Choosing moments to bound the energy of a C₁₄H₁₄ non-Kekulé diradical with one hexagon in the Hubbard model

The molecule is C₁₄H₁₄, with the SMILES [CH2]C1=CC(=CC(=C)C=C)C=C([CH2])C1=C. Its 14 carbons, numbered in that order, have one π orbital each, and the 14 bonds are 1–2–…–7, 8–9, 10–11–12, 13–14, 2–13, 4–10, 6–8 and 11–13. The Hamiltonian is H = −t Σ hᵢⱼ + U Σ nᵢ↑nᵢ↓, where hᵢⱼ = Σσ (c†ᵢσ cⱼσ + h.c.) hops along a bond. Here t = 1 and U = 3, so energies are in units of t.

E₀ is the lowest energy of this finite lattice model with 14 π electrons. Which of 11 families of constraints raise a lower bound on it most?

Bounds are rounded outwards (lower ones down, upper ones up). Unless stated otherwise, gaps and percentages come from the printed numbers.

The Hückel levels are ±2.334, ±1.932, ±1.414 (twice), ±0.742, ±0.518 and 0 (twice), so 14 free electrons leave an open shell, with two in the two orbitals at 0, at a total of −16.71. With the interaction, the best determinant found, with Sᶻ = 1, gives E₀ ≤ −8.0714, and a matrix-product state of bond dimension 200 gives E₀ ≤ −9.2404. Their difference, 1.1690, serves as the correlation energy.

A ground state makes the matrix ⟨A†B⟩ positive semidefinite for A, B in any list of operators, and has ⟨A†(Σnᵢ − 14)⟩ = 0, so the least ⟨H⟩ under these conditions is a lower bound. The first list has 1, cᵢσ, nᵢ, nᵢ↑nᵢ↓, cᵢ↑cᵢ↓, the spins Sᵢ and their adjoints. Averaging over spin rotations, particle–hole conjugation and the symmetry (1↔12, 2↔11, 3↔10) leaves 287 unknown moments, and the bound is −16.7086, which up to rounding is no better than dropping the interaction. No state has the optimal moments found. They make atom 8 empty, single and double with probabilities p₀ = 0.000, p₁ = 1.000 and p₂ = 0.000, for which Cauchy–Schwarz limits √(⟨h₆₈⟩² + ⟨h₈₉⟩²) to √(8p₁)(√p₀ + √p₂) = 0.00, yet they have √(0.791² + 1.834²) = 2.00.

At atom 2 the equations of motion are
  [c₂↑, H] = −c₁↑ − c₃↑ − c₁₃↑ + 3n₂↓c₂↑,
  [n₂↓c₂↑, H] = 3n₂↓c₂↑ − (n₂↓c₁↑ − S⁻₂c₁↓ + c†₁↓c₂↑c₂↓) − (n₂↓c₃↑ − S⁻₂c₃↓ + c†₃↓c₂↑c₂↓) − (n₂↓c₁₃↑ − S⁻₂c₁₃↓ + c†₁₃↓c₂↑c₂↓).
They suggest some of these 11 candidates, each taken together with adjoints, spin-rotated images and i ↔ j:
- Hubbard operators: nᵢ↓cᵢ↑ on the 14 atoms
- bond hops: c†ᵢσ cⱼσ′ on the 14 bonds
- bond pairs: cᵢσ cⱼσ′ on the 14 bonds
- spin-dressed electrons: Sᶻᵢcⱼ↑ + S⁻ᵢcⱼ↓ on the 14 bonds
- charge-dressed electrons: nᵢcⱼ↑ on the 14 bonds
- spin twists: Sᵢ×Sⱼ on the 14 bonds
- spin-dressed Hubbard operators: Sᶻᵢ(nⱼ↓ − ½)cⱼ↑ + S⁻ᵢ(nⱼ↑ − ½)cⱼ↓ on the 14 bonds
- distant spin dressings: Sᶻᵢcₖ↑ + S⁻ᵢcₖ↓ on the 19 pairs i, k two bonds apart
- distant hops: c†ᵢσ cₖσ′ on the 19 pairs i, k two bonds apart
- two-site density matrices: ρ ⪰ 0 on the 14 bonds
- three-site density matrices: ρ ⪰ 0 on the 19 connected triples

Each round tries every candidate left. The table gives the share of the remaining gap that it closes, and the best is kept. A row ends when its family is kept. We stop after six rounds. Figures for sets whose bounds aren't printed use unrounded values.

candidate | round 1 | round 2 | round 3 | round 4 | round 5 | round 6
Hubbard operators | 85%
bond hops | 80% | 2% | 13% | 0.5% | 0.4% | 0.2%
bond pairs | 47% | 0% | 0% | 0% | 0% | 0%
spin-dressed electrons | 0% | 57%
charge-dressed electrons | 61% | 17% | 6% | 5% | 4% | 7%
spin twists | 0% | 0% | 12% | 0.4% | 1% | 0.2%
spin-dressed Hubbard operators | 0% | 22% | 18% | 24%
distant spin dressings | 0% | 35% | 44%
distant hops | 0% | 0% | 18% | <0.1% | <0.1% | 0%
two-site density matrices | 37% | 0% | 0% | 0.1% | 4% | 0%
three-site density matrices | 68% | 19% | 32% | 4% | 9%

round | added | moments | largest block | seconds for the kept set | E₀ ≥ | gap/correlation energy
1 | Hubbard operators | 374 | 22 | 0.2 | −10.3843 | 98%
2 | spin-dressed electrons | 673 | 42 | 0.5 | −9.7300 | 42%
3 | distant spin dressings | 1340 | 66 | 2.2 | −9.5169 | 24%
4 | spin-dressed Hubbard operators | 2012 | 86 | 4.9 | −9.4495 | 18%
5 | three-site density matrices | 2271 | 86 | 9.8 | −9.4302 | 16%
6 | charge-dressed electrons | 3033 | 106 | 19 | −9.4178 | 15%

The spin-dressed electrons work together with the Hubbard operators: they raise the bound by under 0.001 in round 1, but by 0.6543 in round 2. Once the Hubbard operators are in, the gain from bond hops falls from 5.999 to 0.026. Leaving one family out of the final set multiplies its gap by 2.4 (Hubbard operators), 1.79 (spin-dressed electrons), 1.32 (distant spin dressings), 1.35 (spin-dressed Hubbard operators), 1.14 (three-site density matrices) and 1.07 (charge-dressed electrons).

Here are some uncertified moments of the optima found, beside the symmetry-averaged trial state's. Spin correlations are left out where the energy needn't fix them yet.

moment | round 1 | round 2 | round 6 | trial state
⟨n₁↑n₁↓⟩ | 0.063 | 0.075 | 0.082 | 0.086
⟨n₂↑n₂↓⟩ | 0.139 | 0.142 | 0.153 | 0.153
⟨n₃↑n₃↓⟩ | 0.094 | 0.111 | 0.121 | 0.122
⟨n₄↑n₄↓⟩ | 0.139 | 0.144 | 0.158 | 0.159
⟨n₅↑n₅↓⟩ | 0.090 | 0.107 | 0.119 | 0.118
⟨h₁₂⟩ | 1.182 | 1.147 | 1.159 | 1.190
⟨h₂₃⟩ | 1.004 | 1.001 | 1.002 | 0.967
⟨h₂,₁₃⟩ | 0.805 | 0.765 | 0.757 | 0.721
⟨h₃₄⟩ | 1.004 | 0.988 | 0.994 | 0.987
⟨h₄₅⟩ | 0.982 | 0.957 | 0.970 | 0.945
⟨S₁·S₂⟩ | – | −0.354 | −0.333 | −0.345
⟨S₂·S₃⟩ | – | −0.279 | −0.229 | −0.216
⟨S₂·S₁₃⟩ | – | −0.194 | −0.120 | −0.110
⟨S₃·S₄⟩ | – | −0.272 | −0.222 | −0.222

The mean occupations per one-electron orbital, each rounded on its own, are:

level | round 1 | round 2 | round 6 | trial state
−2.334 | 1.952 | 1.916 | 1.919 | 1.916
−1.932 | 1.932 | 1.900 | 1.900 | 1.893
−1.414 | 1.883 | 1.870 | 1.870 | 1.859
−0.742 | 1.703 | 1.754 | 1.764 | 1.756
−0.518 | 1.568 | 1.639 | 1.656 | 1.654
0.000 | 1.000 | 1.000 | 1.000 | 1.000
0.518 | 0.432 | 0.361 | 0.344 | 0.346
0.742 | 0.297 | 0.246 | 0.236 | 0.244
1.414 | 0.117 | 0.130 | 0.130 | 0.141
1.932 | 0.068 | 0.100 | 0.100 | 0.107
2.334 | 0.048 | 0.084 | 0.081 | 0.084

With the multipliers checked in interval arithmetic, the families kept give −9.4178 ≤ E₀ ≤ −9.2404. For other values of U, here is the bracket with the first list and Hubbard operators, and the share of it that one more family closes.

U | 1 | 2 | 4 | 8 | 16
E₀ ≤ | −13.660 | −11.188 | −7.731 | −4.437 | −2.313
E₀ ≥ | −14.052 | −11.995 | −9.101 | −5.906 | −3.321
bond hops | 0% | 1% | 3% | 3% | 2%
bond pairs | 0% | 0% | 0% | 0% | 0%
spin-dressed electrons | 58% | 59% | 56% | 57% | 60%
charge-dressed electrons | 13% | 16% | 19% | 20% | 17%
spin twists | 0% | 0% | 0% | 0% | 0%
spin-dressed Hubbard operators | 14% | 18% | 26% | 47% | 61%
distant spin dressings | 46% | 40% | 31% | 21% | 11%
distant hops | 0% | 0% | 0% | 0% | 0%
two-site density matrices | 0% | 0% | 0% | 0% | 0%
three-site density matrices | 12% | 16% | 21% | 29% | 35%